The first electron miniband of a CdTe/CdMgTe superlattice with eight layers in 21.8 nm

At zero in-plane momentum, an electron's envelope u(z) has H = −(d/dz) p (d/dz) + V, with p = (38.1/m) meV nm² for a relative mass m. These model layers repeat without end:

layer | material | d (nm) | V (meV) | m
1 | Cd0.7Mg0.3Te | 0.8 | 360 | 0.12
2 | CdTe | 3.5 | 0 | 0.1
3 | Cd0.9Mg0.1Te | 2 | 120 | 0.11
4 | Cd0.7Mg0.3Te | 2 | 360 | 0.12
5 | CdTe | 5 | 0 | 0.1
6 | Cd0.7Mg0.3Te | 2 | 360 | 0.12
7 | CdTe | 5 | 0 | 0.1
8 | Cd0.9Mg0.1Te | 1.5 | 120 | 0.11

Enclose miniband 1 for all Bloch vectors, in meV.

All bounds are rounded outwards (lower ones down, upper ones up). Widths, gaps and percentages come from the printed bounds.

A free (Neumann) cut lets u jump, so it can only lower the levels. A hard (Dirichlet) one forces u = 0, and can only raise them. Neither leaves any dependence on the Bloch vector. Cutting all eight interfaces leaves boxes with levels V + p(jπ/d)², from j = 0 if free and j = 1 if hard. Here p ≈ 317.5, 381.0, 346.36, 317.5, 381.0, 317.5, 381.0, 346.36 and pπ²/d² ≈ 4896, 307.0, 854.6, 783.4, 150.4, 783.4, 150.4, 1519. Rounded outwards, the free levels start 0, 0 and the hard ones 151, 151.

Cutting through the middles of layers 1, 4 and 6 leaves three wells.

between layers | lowest free levels ≥ | lowest hard levels ≤
1 and 4 | 62.65 | 110.83
4 and 6 | 59.98 | 81.97
6 and 1 | 51.34, 187.07 | 68.28, 268.29

Sorted, these put miniband 1 in [51.34, 68.28] and miniband 2 above 59.98, which doesn't separate them.

Each level is certified by a count. A layer's solution with end values u and w gives ⟨H − E⟩ = a(u² + w²) − 2buw, where q = √(|E − V|/p), a = pq cot qd and b = pq/sin qd (hyperbolic if E < V). Adding these forms gives an exact Schur complement, a cyclic matrix in which neighbouring interfaces couple by −b (the last by +b if u is antiperiodic). So the levels below E number Σ ⌊qd/π⌋, over layers with E > V, plus that matrix's negative pivots (Wittrick–Williams).

By Floquet theory the bottom of miniband 1 is the first periodic level. At E = 54.71, with p and q unrounded in the later columns:

layer | E − V | q | qd | a | b
1 | −305.29 | 0.9806 | 0.784 | 475.130 | 358.914
2 | 54.71 | 0.3789 | 1.326 | 36.021 | 148.802
3 | −65.29 | 0.4342 | 0.868 | 214.667 | 153.192
4 | −305.29 | 0.9806 | 1.961 | 323.910 | 89.375
5 | 54.71 | 0.3789 | 1.895 | −48.471 | 152.296
6 | −305.29 | 0.9806 | 1.961 | 323.910 | 89.375
7 | 54.71 | 0.3789 | 1.895 | −48.471 | 152.296
8 | −65.29 | 0.4342 | 0.651 | 262.667 | 215.360

From the interface before layer 1, the diagonal is 737.797, 511.151, 250.688, 538.577, 275.439, 275.439, 275.439, 214.196 and the corner entry −215.360. These rounded entries have pivots 738, 337, 185, 412, 256, 185, 232, 0.089, of the same signs as the exact ones, so the count is 0 + 0 = 0 and the bottom is above 54.71.

The top of miniband 1 is the first antiperiodic level. At E = 55.34:

layer | E − V | q | qd | a | b
1 | −304.66 | 0.9796 | 0.784 | 474.975 | 358.987
2 | 55.34 | 0.3811 | 1.334 | 35.056 | 149.377
3 | −64.66 | 0.4321 | 0.864 | 214.285 | 153.369
4 | −304.66 | 0.9796 | 1.959 | 323.627 | 89.471
5 | 55.34 | 0.3811 | 1.906 | −50.514 | 153.741
6 | −304.66 | 0.9796 | 1.959 | 323.627 | 89.471
7 | 55.34 | 0.3811 | 1.906 | −50.514 | 153.741
8 | −64.66 | 0.4321 | 0.648 | 262.369 | 215.503

From the interface before layer 1, the diagonal is 737.344, 510.031, 249.341, 537.912, 273.113, 273.113, 273.113, 211.855 and the corner entry 215.503. These rounded entries have pivots 737, 335, 183, 409, 254, 180, 229, −0.063, of the same signs as the exact ones, so the count is 0 + 1 = 1 and the top is below 55.34.

Bisecting on the same count gives the levels for each choice of cut:

cut at | bottom ≥ | top ≤ | excess over the last row's width | time
every interface | 0 | 151 | 2.4×10⁴% | –
every barrier | 51.34 | 68.28 | 2650% | 0.3 s
middle of layer 1 only | 53.83 | 60.84 | 1038% | 0.1 s on average
middle of layer 2 only | 54.01 | 57.52 | 470% | –
middle of layer 3 only | 51.64 | 55.97 | 603% | –
middle of layer 4 only | 54.562 | 55.365 | 30% | –
middle of layer 5 only | 54.09 | 56.10 | 226% | –
middle of layer 6 only | 52.72 | 59.47 | 996% | –
middle of layer 7 only | 47.5 | 69.3 | 3439% | –
middle of layer 8 only | 39.9 | 66.8 | 4267% | –
no cut | 54.718 | 55.334 | – | 0.1 s

The free cut in layer 6 loses about 2.0 at the bottom. Adding γu² just after it and subtracting γu² just before it changes nothing in the uncut crystal, but makes the bound 53.993 at γ = 65, 54.717 at γ = 130 and 20.265 at γ = 260 meV nm. These γ are chosen from the uncut crystal's edge state, as about half, once and twice its p(du/dz)/u ≈ 129 there.

With no cut, the bottom is also at most 54.719 and the top at least 55.333, so the width lies in [0.614, 0.616]. Miniband 2 starts in [69.603, 69.604], so the gap above lies in [14.269, 14.271].